A Delsarte–Yudin test of the vectors with 3 nonzero entries ±1 in 8 dimensions as a ground state of 1/r⁶ on S⁷

N = 448 classical particles lie on the unit sphere in ℝ⁸, and r is the chord between two. The energy E sums 1/r⁶ over all 100128 pairs, and E₀ is its minimum. The candidate is the vectors in ℝ⁸ with 3 entries ±1 and any others 0, normalized.

Bounds are rounded outwards (lower ones down, upper ones up). Unlike other decimals, differences from a bound (also as percentages) use its printed value, and shares of the slack are rounded so that they add up.

A vector that shares j nonzero positions with a given one, i of them with the opposite sign, can be chosen in C(3, j) C(j, i) C(5, 3 − j) 2^(3 − j) ways, and the inner product is (j − 2i)/3.

With t = x·y = 1 − r²/2, a pair has f(t) = 1/(2 − 2t)³. The zonal polynomials of S⁷ are P₁ = t, P₂ = (8t² − 1)/7, P₃ = (10t³ − 3t)/7, P₄ = (40t⁴ − 20t² + 1)/21, P₅ = (56t⁵ − 40t³ + 5t)/21, P₆ = (896t⁶ − 840t⁴ + 180t² − 5)/231, P₇ = (192t⁷ − 224t⁵ + 70t³ − 5t)/33, … Decimals are calculated from unrounded values, and then rounded.
t | partners n | f | P₂ | P₃ | P₄ | P₅
−1 | 1 | 1/64 | 1 | −1 | 1 | −1
−2/3 | 30 | 27/1000 | 23/63 | −26/189 | 1/1701 | 278/5103
−1/3 | 123 | 27/512 | −1/63 | 17/189 | −59/1701 | −101/5103
0 | 140 | 1/8 | −1/7 | 0 | 1/21 | 0
1/3 | 123 | 27/64 | −1/63 | −17/189 | −59/1701 | 101/5103
2/3 | 30 | 27/8 | 23/63 | 26/189 | 1/1701 | −278/5103
So E/N = ½ Σ n f = 2277793/25600. The candidate's structure factors S_k = 1 + Σ n P_k are S₁ = 0, S₂ = 0, S₃ = 0, S₄ = 32/189, S₅ = 0, S₆ = 5408/2673, S₇ = 0, S₈ = 25984/34749, so it's a 3-design. Any configuration's S_k are sums of squares, and for h = Σ c_k P_k,
2E/N = 448c₀ − h(1) + Σ n (f − h) + Σ_(k≥1) c_k S_k.
A bound needs h ≤ f and c₁, c₂, … ≥ 0.

In an ideal 7-design, the 447 partners would have Σt = −1, Σt² = 55, Σt³ = −1, Σt⁴ = 79/5, Σt⁵ = −1, Σt⁶ = 6, Σt⁷ = −1. Gauss quadrature puts them at the roots of 1460t⁴ + 420t³ − 625t² − 105t + 26, that is at −0.7004, −0.3076, 0.1432, 0.5772, with weights 28.81, 154.44, 197.09, 66.65. Let h touch f nearby. The divided differences of f at −2/3, −2/3, −1/3, −1/3, 1/5, 1/5, 3/5, 3/5 start, order by order, with 27/1000, 243/5000, 27459/320000, 0.11561, 153981/512000, 259281/409600, 571131/163840, 984231/65536.
Newton's products expand as
t + 2/3 = 2/3 + P₁
(t + 2/3)² = 41/72 + (4/3) P₁ + (7/8) P₂
(t + 2/3)²(t + 1/3) = 77/216 + (107/90) P₁ + (35/24) P₂ + (7/10) P₃
(t + 2/3)²(t + 1/3)² = 1733/6480 + (47/45) P₁ + (245/144) P₂ + (7/5) P₃ + (21/40) P₄
(t + 2/3)²(t + 1/3)²(t − 1/5) = 2497/32400 + (6461/16200) P₁ + (133/144) P₂ + (277/225) P₃ + (189/200) P₄ + (3/8) P₅
(t + 2/3)²(t + 1/3)²(t − 1/5)² = 7439/216000 + (1843/10125) P₁ + (2447/5184) P₂ + (286/375) P₃ + (40873/48000) P₄ + (3/5) P₅ + (33/128) P₆
(t + 2/3)²(t + 1/3)²(t − 1/5)²(t − 3/5) = 6769/3240000 + (15901/810000) P₁ + (8647/129600) P₂ + (529141/3240000) P₃ + (19887/80000) P₄ + (401/1200) P₅ + (33/128) P₆ + (11/64) P₇
So h = 0.43012 + 1.7964 P₁ + 3.9875 P₂ + 6.3926 P₃ + 7.4577 P₄ + 7.3475 P₅ + 4.7706 P₆ + 2.5812 P₇. The slack f − h = (81/65536)(t + 2/3)²(t + 1/3)²(t − 1/5)²(t − 3/5)²(14391 − 26342t + 12151t²)/(1 − t)³ is nonnegative on [−1, 1). Hence E₀/N ≥ (448c₀ − h(1))/2 ≈ (448 × 0.43012 − 278109/8000)/2, and
78.96 ≤ E₀/N ≤ 88.98.

These bounds differ by 10.02, which is 11% of the upper bound. Of the slack, 7.4% comes from t = −1, 8.9% from t = 0, 10.0% from t = 1/3, 19.2% from t = 2/3, 6.3% from S₄ and 48.2% from S₆.

Lower degrees give 27 (degree 1, contacts at −0.002), 37 (degree 2, contacts at −1, 0.121), 55 (degree 3, contacts at −0.359, 0.343), 62 (degree 4, contacts at −1, −0.241, 0.415), 73 (degree 5, contacts at −0.559, −0.024, 0.514) and 76 (degree 6).